Weighted cluster bounds for the Hubbard model on a two-dimensional net with four-rings, 8-rings and four sites per cell at n = 3/8

Spin-½ electrons move on an infinite two-dimensional lattice with sites A, B, C and D in each cell. Each cell's bonds, with the far end's cell offset in brackets, are of three types:
  α: A–D, B–D
  β: B–C, C–A(1,1)
  γ: A–D(0,1), D–B(0,1)
Coordination numbers are 3 for A and B, 2 for C, and 4 for D.

  H = −Σ_bonds t T_ij + Σ_sites U d_i,

with T_ij = Σ_σ (c†_iσ c_jσ + h.c.), n_i = n_i↑ + n_i↓ and d_i = n_i↑ n_i↓. Here t = 1 and U = 4. There are n = 3/8 electrons per site, or 3/2 per cell, and e is the ground-state energy per site. How well do clusters of 2 to 7 sites, and stars, bound e from below?

Bounds are rounded outwards (lower ones down, upper ones up), and levels are rounded down unless marked “about”. Unless stated otherwise, gaps and percentages come from the printed numbers.

Single bonds. Sharing each site's terms equally among its bonds writes H − μ Σ n_i, with μ = −2.5, as a sum of two-site operators h.
  α, 2 per cell (1 = A, 2 = D): h = −T_12 + (4/3) d_1 + d_2 + (5/6) n_1 + 0.625 n_2. With N = 0 to 4 electrons the lowest levels are 0, 35/48 − (1/48)√2329 ≥ −0.2763, −0.0607, 161/48 − (1/48)√2473 ≥ 2.3181 and 5.25.
  β, 2 per cell (1 = B, 2 = C): h = −T_12 + (4/3) d_1 + 2 d_2 + (5/6) n_1 + 1.25 n_2. The levels are 0, 25/24 − (1/24)√601 ≥ 0.0201, 0.6917, 115/24 − (1/24)√745 ≥ 3.6543 and 7.5.
  γ, 2 per cell (1 = A, 2 = D): the same h as α.
A cell has ⟨Σ n_i⟩ = 1.5, so e ≥ [2 × (−0.2763) + 2 × (0) + 2 × (−0.2763) − 2.5 × 1.5]/4 = −1.2138.

Stars. Give each site its own terms, with μ = −1, and half of each of its bonds. Its neighbours then enter through a single orbital 2, with hopping ½√(Σt²).
  A and B: Σt² = 3 × 1², so h = −√0.75 T_12 + 4 d_1 + n_1, with lowest levels 0, −0.5, −0.8945, 3.5 − √7 ≥ 0.8542 and 6 for N = 0 to 4.
  C: Σt² = 2 × 1², so h = −√0.5 T_12 + 4 d_1 + n_1, with lowest levels 0, 0.5 − 0.5√3 ≥ −0.3661, −0.6617, 3.5 − 1.5√3 ≥ 0.9019 and 6 for N = 0 to 4.
  D: Σt² = 4 × 1², so h = −T_12 + 4 d_1 + n_1, with lowest levels 0, 0.5 − 0.5√5 ≥ −0.6181, −1.1000, 3.5 − 0.5√29 ≥ 0.8074 and 6 for N = 0 to 4.
So e ≥ [2 × (−0.8945) − 0.6617 − 1.1000 − 1 × 1.5]/4 ≥ −1.2627.

Upper bounds come from trial states. Uncorrelated sites, filled at random so as to minimize just the on-site terms, have energy 0. A Hartree–Fock state in a doubled cell (local spins up to 0.12, hardly any net spin) gives e ≤ −0.7830. Separate strips holding 11/12 of the bonds, in matrix-product states of bond dimension 50, give e ≤ −0.7806. A gap is the distance from a lower bound to −0.7830, relative to the energy 0.7830 gained over the uncorrelated sites.

Anderson's clusters. Averaging a ground state over the lattice's symmetries keeps its energy and gives equivalent terms equal means. The equivalent sites are A ~ B. So if a cluster operator h has the same total coefficient, for each type of term, as one cell of H − μ Σ n_i, then 4e − 1.5μ = ⟨h⟩, which is at least the lowest level λ of h over all sectors of particle number and Sᶻ. Each bound has its own best μ, and a cluster's means refer to a mixture of the lowest states of h with the right density. Several clusters (I, II, …) may share h, and then their λ add. In equal sharing, each of them counts once for every symmetric copy that it has per cell. The table gives the lower bound on e when each total is shared equally, and when the shares are optimized. Sites are named by position, so B10 is site B of cell (1,0).
row | sites | shape | bonds | largest sector | equal weights | optimized | gap | seconds
(a) | A00 D00 B01; B00 C00 D00 | path; path | 1α 1γ; 1α 1β | 9 | −1.2227 | −1.1109 | 42% | 0.1
(b) | B00 C00 D00; C00 A11 D12 | path; path | 1α 1β; 1β 1γ | 9 | −1.1449 | −1.1449 | 46% | <0.1
(c) | A00 D00 B01 C01 | path | 1α 1β 1γ | 36 | −1.1095 | −1.0860 | 39% | <0.1
(d) | C00 A11 D11 D12 | star | 1α 1β 1γ | 36 | −1.0772 | −1.0772 | 38% | <0.1
(e) | A00 D00 B01 C01 D01 | 4-ring, one dangling site | 2α 1β 2γ | 100 | −1.1017 | −1.0737 | 37% | 0.1
(f) | B00 C00 A11 D11 D12 | tree | 1α 2β 1γ | 100 | −1.2971 | −1.0739 | 37% | 0.1
(g) | C00 A11 D11 B12 C12 D12 | 4-ring, two dangling sites | 2α 2β 2γ | 400 | −1.0300 | −1.0300 | 32% | 0.1
(h) | A00 D00 A01 B01 C01 D01 B02 | 4-ring, three dangling sites | 3α 1β 3γ | 1225 | −1.1011 | −0.9652 | 23% | 2
(i) | B00 C00 A11 D11 B12 C12 D12 | 4-ring, three dangling sites | 2α 3β 2γ | 1225 | −1.0749 | −1.0143 | 30% | 2
With equal weights (e), (f), (h) and (i) each lose to some smaller cluster.

Number the sites as listed, from 1. Row (a) has bonds α 12, γ 23 in I and α 13, β 12 in II. Its optimized weights, at μ = −2.28, round to
  h on I = −1.92 T_12 − 2 T_23 + 4.27 d_1 + 4.31 d_3 + 3.93 d_2 + 1.35 n_1 + 1.44 n_3 + 2.25 n_2.
  h on II = −0.08 T_13 − 2 T_12 − 0.58 d_1 + 4 d_2 + 0.07 d_3 + 1.77 n_1 + 2.28 n_2 + 0.03 n_3.
With 0, 1, 2, … electrons the lowest levels are about 0.00, −0.982, −0.980, 1.53, 6.34, 13.87, 22.59 on I; 0.000, −0.042, −0.042, 0.10, 0.33, 4.68, 11.65 on II. The proved minima give e ≥ [−0.9822 − 0.0419 − 2.28 × 1.5]/4 ≥ −1.1111. A separate certificate, not shown, has less rounded coefficients, and its own minima over all particle numbers give −1.1109.

Row (c) has bonds α 12, β 34, γ 23. Its optimized weights, at μ = −2.36, round to
  h = −2 T_12 − 2 T_34 − 2 T_23 + 2.87 d_1 + 5.13 d_3 + 4 d_4 + 4 d_2 + 1.78 n_1 + 2.94 n_3 + 2.36 n_4 + 2.36 n_2.
The levels are about 0.00, −0.803, −0.805, 0.89, 3.55, 9.19, 15.67, 24.57, 34.88. The proved minimum gives e ≥ [−0.8051 − 2.36 × 1.5]/4 ≥ −1.0863. A separate certificate with less rounded coefficients gives −1.0860.

Row (e) has bonds α 12 35, β 34, γ 15 23. Its optimized weights, at μ = −2.114, round to
  h = −0.134 T_12 − 1.866 T_35 − 2 T_34 − 0.134 T_15 − 1.866 T_23 − 0.217 d_1 + 8.217 d_3 + 4 d_4 + 2 d_2 + 2 d_5 + 0.033 n_1 + 4.195 n_3 + 2.114 n_4 + 1.057 n_2 + 1.057 n_5.
The levels are about 0.00, −0.86, −1.124, −1.118, −1.125, 0.45, 2.90, 5.81, 10.49, 19.31, 32.91. The proved minimum gives e ≥ [−1.1251 − 2.114 × 1.5]/4 ≥ −1.0741. A separate certificate with less rounded coefficients gives −1.0737.

Row (h) has bonds α 12 36 46, β 45, γ 16 24 67. In its certificate, at μ = −1.41, h is the sum over rows of the coefficient times the average of the operators.
operators | equal share | mean at equal shares (uncertified) | optimized coefficient, rounded
T_ij on α bonds, total −2:
  T_12 | 1/3 | 0.44 | −0.18
  T_36 | 1/3 | 0.53 | −0.55
  T_46 | 1/3 | 0.77 | −1.27
T_ij on γ bonds, total −2:
  T_16 | 1/3 | 0.70 | −0.47
  T_24 | 1/3 | 0.84 | −0.77
  T_67 | 1/3 | 0.53 | −0.76
d_i on A and B, total 8:
  d_1 | 1/4 | 0.01 | 0.78
  d_3 | 1/4 | 0.001 | 0.61
  d_4 | 1/4 | 0.11 | 5.5
  d_7 | 1/4 | 0.001 | 1.11
d_i on D, total 4:
  d_2 | 1/2 | 0.01 | 0.77
  d_6 | 1/2 | 0.03 | 3.23
n_i on A and B, total 2.82:
  n_1 | 1/4 | 0.26 | −0.06
  n_3 | 1/4 | 0.16 | 0.18
  n_4 | 1/4 | 0.77 | 2.44
  n_7 | 1/4 | 0.16 | 0.26
n_i on D, total 1.41:
  n_2 | 1/2 | 0.27 | 0.25
  n_6 | 1/2 | 0.51 | 1.16
The terms that leave no choice add −2 T_45 + 4 d_5 + 1.41 n_5.
The levels are about 0.00, −1.04, −1.747, −1.745, −1.65, −1.49, −0.96, −0.26, 0.63, 1.82, 3.43, 6.29, 10.78, 17.92, 27.28. The proved minimum gives e ≥ [−1.7474 − 1.41 × 1.5]/4 = −0.9656. A separate certificate with less rounded coefficients gives −0.9652. Equal weights let ⟨n_4⟩ exceed ⟨n_7⟩ by 0.61, and the optimum brings both to about 0.37.

Reweighting (h) gains 0.1359, or 43% of its gap at equal weights. By the unrounded bounds of separate runs, reweighting only n_i gives 87% of that gain, only d_i gives 43% and only T_ij gives 15%. Reweighting all but n_i gives 46%, all but d_i gives 93% and all but T_ij gives 89%.

The gap 0.1822 of (h) splits among the terms of H by the difference of their uncertified means:
term | coefficient per site | mean in the bound | in the best trial state | part of the gap
T_ij on α bonds | −0.5 | 0.6585 | 0.6293 | 0.015
T_ij on β bonds | −0.5 | 0.6475 | 0.5301 | 0.059
T_ij on γ bonds | −0.5 | 0.7298 | 0.6292 | 0.050
d_i on A and B | 2 | 0.0117 | 0.0268 | 0.030
d_i on C | 1 | 0.0038 | 0.0070 | 0.003
d_i on D | 1 | 0.0256 | 0.0507 | 0.025

Result: −0.9652 ≤ e ≤ −0.7830, a gap of 23%. The lower bound comes from the separate certificate for row (h).